Ising model on the stretched triangular lattice, with J₁, J₂, J₄ and J₆

The infinite stretched triangular lattice consists of the integer points (x, y) with x + y even, with metric R² = x² + 5y². Each site has a spin σ = ±1, and H = Σ J σᵢσⱼ, counting each pair once, with couplings labelled by symmetry class.

class | R² | example | pairs per site
1 | 4 | (0,0) to (2,0) | 1
2 | 6 | (0,0) to (1,1) | 2
4 | 16 | (0,0) to (4,0) | 1
6 | 24 | (0,0) to (2,2) | 2

Bound the ground-state energy per site, E₀, for (J₁, J₂, J₄, J₆) = (−4, 1, 4, −1), (3, −1, 1, 2), (−4, −1, 1, 1), (3, −3, 3, 2) and (−5, 3, 2, −1).

With spatial averages C = ⟨σᵢσⱼ⟩, the energy per site is E = J₁C₁ + 2J₂C₂ + J₄C₄ + 2J₆C₆. An inequality that holds in every state of a small cluster can be averaged over all the cluster's symmetry images. That makes it a linear constraint on these moments in any configuration, periodic or not. Below, a, b, c, … are the values on a cluster's sites, in order, and brackets give the classes of their pairs. Each step adds a constraint that the last optimum violates, and minimizes E again. The steps were picked from a wider search, with the final certificate known.

For (−4, 1, 4, −1), E = −4C₁ + 2C₂ + 4C₄ − 2C₆. Term by term, E ≥ −12 at the moments (C₁, C₂, C₄, C₆) = (1, −1, −1, 1).
On the straight row a (−2,0), b (0,0), c (2,0) [ab, bc in class 1; ac in 4], ⟨(a−b+c)²⟩ = 3 − 4C₁ + 2C₄ ≥ 1, as the sum is odd, so L₁ = 1 − 2C₁ + C₄ ≥ 0. It was −2 at the last optimum; now linear programming gives E ≥ −8 at (0, −1, −1, 1).
On the triangle a (−2,0), b (2,0), c (0,2) [ab in 4; ac, bc in 6], (a+b−c)² ≥ 1 gives L₂ = 1 + C₄ − 2C₆ ≥ 0. It was −2; now E ≥ −6 at (0, −1, −1, 0).
On (0,0), (1,1), (2,2) [ab, bc in 2; ac in 6], (a+b+c)² ≥ 1 gives L₃ = 1 + 2C₂ + C₆ ≥ 0. It was −1; now E ≥ −5 at (0, −1/2, −1, 0).
The certificate is E + 5 = 2L₁ + (3/2)L₂ + L₃ + (1/2)(1 + C₄), in which no term is negative. From above, a search of periodic cells suggests σ = −1 only where 3x − y ≡ 0, 2 mod 8 (4-site cell). Per cell 2 of 4, 6 of 8, 4 of 4 and 4 of 8 pairs are antiparallel, which matches the optimum, so E₀ = −5.
Relative to the ordering energy (a uniformly random configuration’s energy minus this one’s), 5, the gap went 140%, 60%, 20%, 0, and dropping one constraint reopens it to 80% (L₁), 60% (L₂) or 20% (L₃). As C₁ = −(1/2)L₁ + (1/2)(1 + C₄), any configuration within ε of E₀ has −(1/4)ε ≤ C₁ ≤ ε.

For (3, −1, 1, 2), E = 3C₁ − 2C₂ + C₄ + 4C₆. With L₁ to L₃, E ≥ −10 at (−1, 1, −1, −1).
On the sites of L₂, (a+b+c)² ≥ 1 gives L₄ = 1 + C₄ + 2C₆ ≥ 0. It was −2; now E ≥ −8 at (−1, 1, 1, −1).
On (0,0), (2,0), (1,1) [ab in 1; ac, bc in 2], (a+b−c)² ≥ 1 gives L₅ = 1 + C₁ − 2C₂ ≥ 0. It was −2; now E ≥ −6 at (−1, 0, 1, −1).
The certificate is E + 6 = L₄ + L₅ + 2(1 + C₁) + 2(1 + C₆). Take σ = −1 only where x ≡ 0, 1 mod 4 (4-site cell). Per cell 4 of 4, 4 of 8, 0 of 4 and 8 of 8 pairs are antiparallel, which matches the optimum, so E₀ = −6.
Relative to the ordering energy, 6, the gap went 67%, 33%, 0, and dropping one constraint reopens it to 33% (L₄) or 33% (L₅). For general couplings the multipliers are J₄ on L₄, −J₂ on L₅, J₁ + J₂ on (1 + C₁) and 2J₆ − 2J₄ on (1 + C₆). Varying J₂ alone, the proof holds for −3 ≤ J₂ ≤ 0.

For (−4, −1, 1, 1), E = −4C₁ − 2C₂ + C₄ + 2C₆. With L₁ to L₅, E ≥ −7 at (1, 1, 1, −1).
On the sites of L₃, (a−b+c)² ≥ 1 gives L₆ = 1 − 2C₂ + C₆ ≥ 0. It was −2; now E ≥ −5 at (1, 0, 1, −1).
The certificate is E + 5 = L₁ + L₆ + 2(1 − C₁) + (1 + C₆). Take σ = −1 only where y ≡ 0, 1 mod 4 (4-site cell). Per cell 0 of 4, 4 of 8, 0 of 4 and 8 of 8 pairs are antiparallel, which matches the optimum, so E₀ = −5.
Relative to the ordering energy, 5, the gap went 40%, 0, and dropping one constraint reopens it to 20% (L₁) or 40% (L₆). The simpler choice of σ = +1 everywhere has moments (1, 1, 1, 1), so the certificate's nonzero term is 1 + C₆ = 2, and it lies 2 above the lower bound.

For (3, −3, 3, 2), E = 3C₁ − 6C₂ + 3C₄ + 4C₆. With L₁ to L₆, E ≥ −6 at (−1, 0, −1, 0).
The certificate is E + 6 = 2L₄ + 3L₅ + (1 + C₄). Take σ = −1 only where x − y ≡ 0, 2 mod 8 (4-site cell). Per cell 2 of 4, 2 of 8, 4 of 4 and 4 of 8 pairs are antiparallel, and the moments are (0, 1/2, −1, 0), so E₀ = −6.
Relative to the ordering energy, 6, dropping one constraint reopens the gap to 67% (L₄) or 50% (L₅). The simpler choice of σ = +1 everywhere has moments (1, 1, 1, 1), so the certificate's nonzero terms are L₄ = 4 and 1 + C₄ = 2, and it lies 2·4 + 2 = 10 above the lower bound.

For (−5, 3, 2, −1), E = −5C₁ + 6C₂ + 2C₄ − 2C₆. With L₁ to L₆, E ≥ −11 at (1, −1, 1, 1).
The certificate is E + 11 = 2L₁ + (1 − C₁) + 6(1 + C₂) + 2(1 − C₆). Take σ = −1 only where x ≡ 0 mod 2 (2-site cell). Per cell 0 of 2, 4 of 4, 0 of 2 and 0 of 4 pairs are antiparallel, which matches the optimum, so E₀ = −11.
For general couplings the multipliers are J₄ on L₁, −J₁ − 2J₄ on (1 − C₁), 2J₂ on (1 + C₂) and −2J₆ on (1 − C₆). Varying J₆ alone, the proof holds for J₆ ≤ 0.

The searches whose results were kept took under 0.01 s, with candidate clusters and inequalities already listed.